Casimir inequalities for a spin-(1, ½) Heisenberg strip with two sites, one triangle and five squares per cell

Each cell n ∈ ℤ has spins aₙ and bₙ of lengths 1 and ½ (ħ = 1), and

H = Σₙ [aₙ·aₙ₊₁ + aₙ·bₙ₊₁ + bₙ·aₙ₊₂ + aₙ·aₙ₊₂ + bₙ·bₙ₊₁].

Bound the ground-state energy per cell, e, in exact rationals by adding angular momenta.

Bounds and percentage ranges are rounded outwards (lower ends down, upper ends up), but a fraction's decimal after ≈ is rounded to the nearest. The gap and percentages come from the printed bounds.

Averaged over n, let x = ⟨aₙ·aₙ₊₁⟩, y = ⟨aₙ·bₙ₊₁ + bₙ·aₙ₊₂⟩/2, z = ⟨aₙ·aₙ₊₂⟩ and u = ⟨bₙ·bₙ₊₁⟩, so that e = x + 2y + z + u. A block here is two groups of spins, with one coupling inside each and one between them. The pairs in a group of total length A add up to [A(A + 1) − Σs(s + 1)]/2, and groups of lengths A ≥ B have a scalar product in [−B(A + 1), AB]. A block's lowest level, averaged over its images under the lattice's symmetries, is a linear inequality on the means, and a linear program combines these.

Single bonds give x ≥ −2, y ≥ −1, z ≥ −2 and u ≥ −3/4, so e ≥ −2 − 2 − 2 − 3/4 = −27/4 = −6.75.

Blocks of three spins:
- With a₁ + a₃ of length 0, 1 or 2, a₂·(a₁ + a₃) + 2 a₁·a₃ is at least 0 − 4 = −4, −2 − 2 = −4 or −3 + 2 = −1, so x + z ≥ −2 (the last optimum had −4).
- b₂·(a₁ + a₄) ≥ −½×(2 + 1), so y ≥ −3/4 (was −1).
- b₂·(a₁ + b₁) ≥ −½×(3/2 + 1), so y + u ≥ −5/4 (was −7/4).
Then e = (x + z) + y + (y + u) ≥ −2 − 3/4 − 5/4 = −4. An optimal point is x = −1, y = −3/4, z = −1, u = −1/2.

Blocks of four spins:
- With a₂ + a₃ of length 0, 1 or 2, 2 (a₁ + a₄)·(a₂ + a₃) + 3 a₂·a₃ is at least 0 − 6 = −6, −6 − 3 = −9 or −12 + 3 = −9, so 7x + 4z ≥ −9 (was −11).
- a₃·(a₁ + b₁ + a₅) ≥ −1×(5/2 + 1), so y + 2z ≥ −7/2.
- b₂·(a₁ + b₁ + b₃) ≥ −½×(2 + 1), so y + 2u ≥ −3/2 (was −7/4).
- b₂·(a₁ + b₁ + a₄) ≥ −½×(5/2 + 1), so 2y + u ≥ −7/4 (was −2).
Then e = (1/7)(7x + 4z) + (3/14)(y + 2z) + (1/14)(y + 2u) + (6/7)(2y + u) ≥ −9/7 − 3/4 − 3/28 − 3/2 = −51/14 ≈ −3.6429. An optimal point is x = −10/21, y = −2/3, z = −17/12, u = −5/12.

Blocks of five spins:
- a₃·(a₁ + b₁ + b₄ + a₅) ≥ −1×(3 + 1), so y + z ≥ −2 (was −25/12).
- b₂·(a₁ + b₁ + b₃ + a₄) ≥ −½×(3 + 1), so y + u ≥ −1 (was −13/12).
Then e = (1/7)(7x + 4z) + (3/7)(y + z) + (3/7)(y + u) + (4/7)(2y + u) ≥ −9/7 − 6/7 − 3/7 − 1 = −25/7 ≈ −3.5714. An optimal point is x = −4/7, y = −3/4, z = −5/4, u = −1/4. Such blocks of six gain nothing in x, y, z and u alone.

Bring in the uncoupled p = ⟨aₙ·aₙ₊₃⟩ and q = ⟨aₙ·aₙ₊₄⟩, which must cancel in the end:
- With a₁ + a₂ + a₄ + a₅ of length 0, 1, 2, 3 or 4, 3 a₃·(a₁ + a₂ + a₄ + a₅) + a₁·a₂ + a₁·a₄ + a₁·a₅ + a₂·a₄ + a₂·a₅ + a₄·a₅ is at least −4, −9, −10, −10 or −9, so 8x + 7z + 2p + q ≥ −10.
- With a₁ + a₂ of length 0, 1 or 2, −2 a₅·(a₁ + a₂) + a₁·a₂ is at least 0 − 2 = −2, −2 − 1 = −3 or −4 + 1 = −3, so x − 2p − 2q ≥ −3.
- a₁·a₄ ≤ 1×1, so p ≤ 1.
Then e = (2/17)(8x + 7z + 2p + q) + (1/17)(x − 2p − 2q) + (3/17)(y + z) + (3/17)(y + u) + (14/17)(2y + u) − (2/17)p ≥ −20/17 − 3/17 − 6/17 − 3/17 − 49/34 − 2/17 = −117/34 ≈ −3.4412. An optimal point is x = −15/34, y = −3/4, z = −5/4, u = −1/4, p = 1, q = 19/68.

Bring in the uncoupled r = ⟨aₙ·bₙ + bₙ·aₙ₊₁⟩/2 and t = ⟨aₙ·bₙ₊₂ + bₙ·aₙ₊₃⟩/2, which must cancel in the end:
- With a₁ + b₁ + a₃ + a₄ of length ½, 3/2, 5/2 or 7/2, 5 b₂·(a₁ + b₁ + a₃ + a₄) + a₁·b₁ + a₁·a₃ + a₁·a₄ + b₁·a₃ + b₁·a₄ + a₃·a₄ is at least −15/4 − 3 = −27/4, −25/4 − 3/2 = −31/4, −35/4 + 1 = −31/4 or −45/4 + 9/2 = −27/4, so x + 11y + z + 5u + p + 6r + t ≥ −31/4.
- With a₁ + a₂ + b₂ of length ½, 3/2 or 5/2, −3 a₅·(a₁ + a₂ + b₂) + 2 (a₁·a₂ + a₁·b₂ + a₂·b₂) is at least −3/2 − 4 = −11/2, −9/2 − 1 = −11/2 or −15/2 + 4 = −7/2, so 2x + 2y − 3p − 3q + 2r − 3t ≥ −11/2.
- With a₁ + b₁ + a₄ of length ½, 3/2 or 5/2, 5 b₂·(a₁ + b₁ + a₄) + a₁·b₁ + a₁·a₄ + b₁·a₄ is at least −15/4 − 2 = −23/4, −25/4 − 1/2 = −27/4 or −35/4 + 2 = −27/4, so 10y + 5u + p + r + t ≥ −27/4.
- With a₁ + a₃ of length 0, 1 or 2, −2 b₃·(a₁ + a₃) + a₁·a₃ is at least 0 − 2 = −2, −1 − 1 = −2 or −2 + 1 = −1, so z − 2r − 2t ≥ −2.
- With b₁ + b₂ of length 0 or 1, −a₂·(b₁ + b₂) + b₁·b₂ is at least 0 − 3/4 = −3/4 or −1 + 1/4 = −3/4, so u − 2r ≥ −3/4.
- With b₁ + a₄ of length ½ or 3/2, −3 a₁·(b₁ + a₄) + 2 b₁·a₄ is at least −3/2 − 2 = −7/2 or −9/2 + 1 = −7/2, so −3p − 3r + 2t ≥ −7/2.
Then e = (127/1245)(x + 11y + z + 5u + p + 6r + t) + (43/1245)(2x + 2y − 3p − 3q + 2r − 3t) + (43/415)(8x + 7z + 2p + q) + (17/415)(y + z) + (478/6225)(10y + 5u + p + r + t) + (164/1245)(z − 2r − 2t) + (44/415)(u − 2r) + (586/6225)(−3p − 3r + 2t) ≥ −3937/4980 − 473/2490 − 86/83 − 34/415 − 2151/4150 − 328/1245 − 33/415 − 2051/6225 = −16381/4980 ≈ −3.2894. An optimal point is x = −193/498, y = −176/249, z = −322/249, u = −971/4980, p = 78/83, q = 68/249, r = 691/2490, t = 63/830.

All two-group blocks of up to six among nine consecutive spins (ordered a₁, b₁, a₂, …), with 12 unknowns, give e ≥ −3.1488 from 11 inequalities, a separate certificate that is not printed. The uncoupled p, q, r and t were picked with hindsight, by trying subsets of the means in this program's certificate.

From above, take products of blocks in which two groups at full length are coupled to their least total spin. The projection theorem gives the moments, and a bond between blocks has their product. Periods of 1, 2, 3 and 4 cells were searched.
- Single spins, repeated every three cells: point a₁, b₁, a₂ up and b₂, a₃, b₃ down. Then x = (1 − 2×1)/3 = −1/3, y = −1/2, z = (−2×1 + 1)/3 = −1/3 and u = (−2×1/4 + 1/4)/3 = −1/12, so e ≤ −7/4 = −1.75.
- Pairs, repeated every three cells: couple a₃ with b₁ to total spin ½, pointing down, so that ⟨b₁·a₃⟩ = −1, ⟨aᶻ₃⟩ = −2/3 and ⟨bᶻ₁⟩ = 1/6; point a₁, b₃ up and a₂, b₂ down. Then x = (−1 + 2/3 − 2/3)/3 = −1/3, y = (−4×1/2 − 1/9 − 1)/6 = −14/27, z = (−2/3 − 1 + 2/3)/3 = −1/3 and u = (−1/12 − 1/4 + 1/12)/3 = −1/12, so e ≤ −193/108 ≈ −1.7870.
- Up to four spins, repeated every two cells: couple a₁ + b₃ (spin 3/2) with a₂ + b₂ (spin 3/2) to a singlet, so that, for example, ⟨a₁·a₂⟩ = −5/3, ⟨a₁·b₂⟩ = −5/6 and ⟨b₂·b₃⟩ = −5/12. Then x = (−5/3 + 0)/2 = −5/6, y = (−2×5/6 + 2×0)/4 = −5/12, z = 0 and u = (0 − 5/12)/2 = −5/24, so e ≤ −15/8 = −1.875.

Numerically, locally translation-invariant density matrices on 9 spins certify e ≥ −2.932 (2 s for the best cluster tried), and a matrix-product state of bond dimension 32 certifies e ≤ −2.702 (1 s). The gap between the rational bounds −3.1488 (from all two-group blocks) and −15/8 is 1.27, about 47% of |e| ≈ 2.702. By the numerical bounds, the rational lower bound's own error is 17 to 36% of that gap.

The matrix-product state has x = −0.561, y = −0.637, z = −0.702, u = −0.165, p = 0.796, q = −0.210, r = 0.254 and t = 0.175 (uncertified). Its excess over −16381/4980, which includes its own error, is the sum of each inequality's slack times its multiplier:

inequality | slack | multiplier | product
x + 11y + z + 5u + p + 6r + t ≥ −31/4 | 1.150 | 127/1245 | 0.117
2x + 2y − 3p − 3q + 2r − 3t ≥ −11/2 | 1.329 | 43/1245 | 0.046
8x + 7z + 2p + q ≥ −10 | 1.980 | 43/415 | 0.205
y + z ≥ −2 | 0.661 | 17/415 | 0.027
10y + 5u + p + r + t ≥ −27/4 | 0.780 | 478/6225 | 0.060
z − 2r − 2t ≥ −2 | 0.440 | 164/1245 | 0.058
u − 2r ≥ −3/4 | 0.077 | 44/415 | 0.008
−3p − 3r + 2t ≥ −7/2 | 0.700 | 586/6225 | 0.066

These products, from the rounded means, add up to 0.587.

With coupling J on the u bonds, e = x + 2y + z + Ju. Keep to coupled pairs. Other blocks then matter too:
- b₂·(b₁ + b₃) ≥ −½×(1 + 1), so u ≥ −1/2.

J | optimal x, y, z, u | e ≥
0 to 11/7 | −4/7, −3/4, −5/4, −1/4 | −93/28 − (1/4)J
11/7 to 4 | −3/7, −1/2, −3/2, −1/2 | −41/14 − (1/2)J